Ground-state phase diagram of the 3-state Potts model on the ruby lattice

The infinite ruby lattice has sites (−1,−1), (2,−1), (1,1), (3,1), (−1,2), (1,3), repeated with periods (5,0) and (0,5), with metric R² = x² + xy + y². Each site has one of 3 colours s, and H = Σ J δ(sᵢ, sⱼ), counting each pair once, with couplings labelled by symmetry class.

class | R² | example | pairs per site
1 | 3 | (2,−1) to (1,1) | 1
2 | 4 | (1,1) to (3,1) | 1
4 | 9 | (−2,1) to (1,1) | 1

Bound the ground-state energy per site, E₀, for all real J₁, J₂ and J₄.

With spatial averages P = ⟨δ(sᵢ, sⱼ)⟩, the energy per site is E = J₁P₁ + J₂P₂ + J₄P₄. An inequality that holds in every state of a small cluster can be averaged over all the cluster's symmetry images. That makes it a linear constraint on these moments in any configuration, periodic or not. Below, a, b, c, … are the values on a cluster's sites, in order, and brackets give the classes of their pairs.

On the triangle a (−2,1), b (1,1), c (−1,2) [ac, bc in class 1; ab in 4], weights 1, 1, −1 give ⟨Σ N²⟩ = 3 − 4P₁ + 2P₄ ≥ 1, or L₁ = 1 − 2P₁ + P₄ ≥ 0. Here N is the total weight of the sites of one colour, and 3 integers with a given sum have the least Σ N² when as equal as possible.
On the 9-site cluster a (2,−1), b (4,−1), c (1,1), d (3,1), e (−1,2), f (4,2), g (1,3), k (−1,4), l (2,4), with [ab] for δ(a, b), add these lines, whose means follow the arrows:
  3([ac] + [bd] + [ce] + [df] + [gk] + [gl]) → 18P₁
  −2([cd] + [cg] + [dg]) − 6([ab] + [ek] + [fl]) → −24P₂
  6([ae] + [bf] + [kl]) → 18P₄
Over 3⁹ states the least sum is −18, so L₂ = 3 + 3P₁ − 4P₂ + 3P₄ ≥ 0.
On the sites of L₂, add:
  −2([ac] + [bd] + [ce] + [df] + [gk] + [gl]) → −12P₁
  −([cd] + [cg] + [dg]) − 2([ab] + [ek] + [fl]) → −9P₂
  4([ae] + [bf] + [kl]) → 12P₄
Over 3⁹ states the least sum is −13, so L₃ = 13 − 12P₁ − 9P₂ + 12P₄ ≥ 0.

These, with the obvious P₁ ≥ 0, P₂ ≥ 0, 1 − P₂ ≥ 0, P₄ ≥ 0 and 1 − P₄ ≥ 0, enclose a polytope with 11 vertices. As E is linear, its least value at a vertex bounds E₀ from below.

vertex | k with Lₖ = 0 | P₁ | P₂ | P₄ | E
I | 1 | 1 | 1 | 1 | J₁ + J₂ + J₄
II | 1 | 1/2 | 0 | 0 | J₁/2
III | – | 0 | 1 | 1 | J₂ + J₄
IV | – | 0 | 0 | 0 | 0
V | 1, 3 | 2/3 | 1 | 1/3 | (2J₁ + 3J₂ + J₄)/3
VI | 1 | 1 | 0 | 1 | J₁ + J₄
VII | 2, 3 | 1/3 | 1 | 0 | (J₁ + 3J₂)/3
VIII | 2 | 0 | 1 | 1/3 | (3J₂ + J₄)/3
IX | – | 0 | 0 | 1 | J₄
X | 2 | 0 | 3/4 | 0 | 3J₂/4
XI | 1, 3 | 1/2 | 7/9 | 0 | (9J₁ + 14J₂)/18

Periodic structures realize these:
I: colour 1 everywhere.
II: colour 1 at (1,1), (−1,2); colour 2 at (−1,−1), (3,1); otherwise colour 3, with periods (5,0), (0,5) (6-site cell).
III: colour 1 where x ≡ 1, 3 mod 5; otherwise colour 2 (6-site cell).
IV: colour 1 at (2,−1), (3,1); colour 2 at (−1,−1), (1,1); otherwise colour 3, with periods (5,0), (0,5) (6-site cell).
V: colour 1 where y ≡ 1, 2, 3, 4 mod 10; otherwise colour 2 (12-site cell).
VI: colour 1 where x − y ≡ 0 mod 3; colour 2 for 2; otherwise colour 3 (18-site cell).
VII: colour 1 at (1,1), (3,1), (−1,2), (1,3), (−3,4), (−1,4); colour 2 at (4,−3), (1,−2), (2,−1), (4,−1), (6,1), (8,1); otherwise colour 3, with periods (5,5), (−5,10) (18-site cell).
VIII: colour 1 where y ≡ 1, 3, 7, 9 mod 15; colour 2 for 6, 8, 12, 14; otherwise colour 3 (18-site cell).
IX: colour 1 where 4x − y ≡ 1, 2, 13, 14 mod 15; colour 2 for 3, 4, 6, 7; otherwise colour 3 (18-site cell).
X: colour 1 at (−1,−3), (4,−3), (−3,−1), (−1,−1), (1,1), (3,1), (1,3), (6,3); colour 2 at (1,−2), (4,−1), (6,1), (−1,2), (−3,4), (−1,4), (1,6), (3,6); otherwise colour 3, with periods (10,0), (0,10) (24-site cell).

No structure was found for XI, so the bounds do not meet everywhere. At J₁ = −2, J₂ = −1, J₄ = 2, for example, XI and VII give −16/9 ≤ E₀ ≤ −5/3, a gap of 3.0% of the range of the realized vertices' energies, −5/3 to 2. A structure found away from the vertices narrows this gap. A realized vertex is a ground state wherever no adjacent vertex (in brackets) is lower, for example:
IV: J₁ ≥ 0 (II), J₄ ≥ 0 (IX), J₂ ≥ 0 (X).
V: J₁ + 2J₄ ≥ 0 (I), J₁ + J₄ ≤ 0 (VII), 3J₁ + 4J₂ + 6J₄ ≤ 0 (XI).
VI: J₂ ≥ 0 (I), J₁ + 2J₄ ≤ 0 (II), J₁ ≤ 0 (IX).
VII: J₁ + J₄ ≥ 0 (V), J₄ ≥ J₁ (VIII), 4J₁ + 3J₂ ≤ 0 (X), 3J₁ ≥ 4J₂ (XI).
VIII: J₄ ≥ 0 (III), J₁ ≥ J₄ (VII), 3J₂ + 4J₄ ≤ 0 (X).
IX: J₂ ≥ 0 (III), J₄ ≤ 0 (IV), J₁ ≥ 0 (VI).
X: J₂ ≤ 0 (IV), 4J₁ + 3J₂ ≥ 0 (VII), 3J₂ + 4J₄ ≥ 0 (VIII).

The last table starts from the box in which each moment has its own range, and admits the Lₖ by cluster size. It counts the region's vertices and those that a structure realizes. The searches whose results were kept took 0.2 s.

inequalities | vertices | realized | relative volume
none | 8 | 5 | 1.35
up to 3 sites | 8 | 6 | 1.01
up to 9 sites | 11 | 10 | 1.00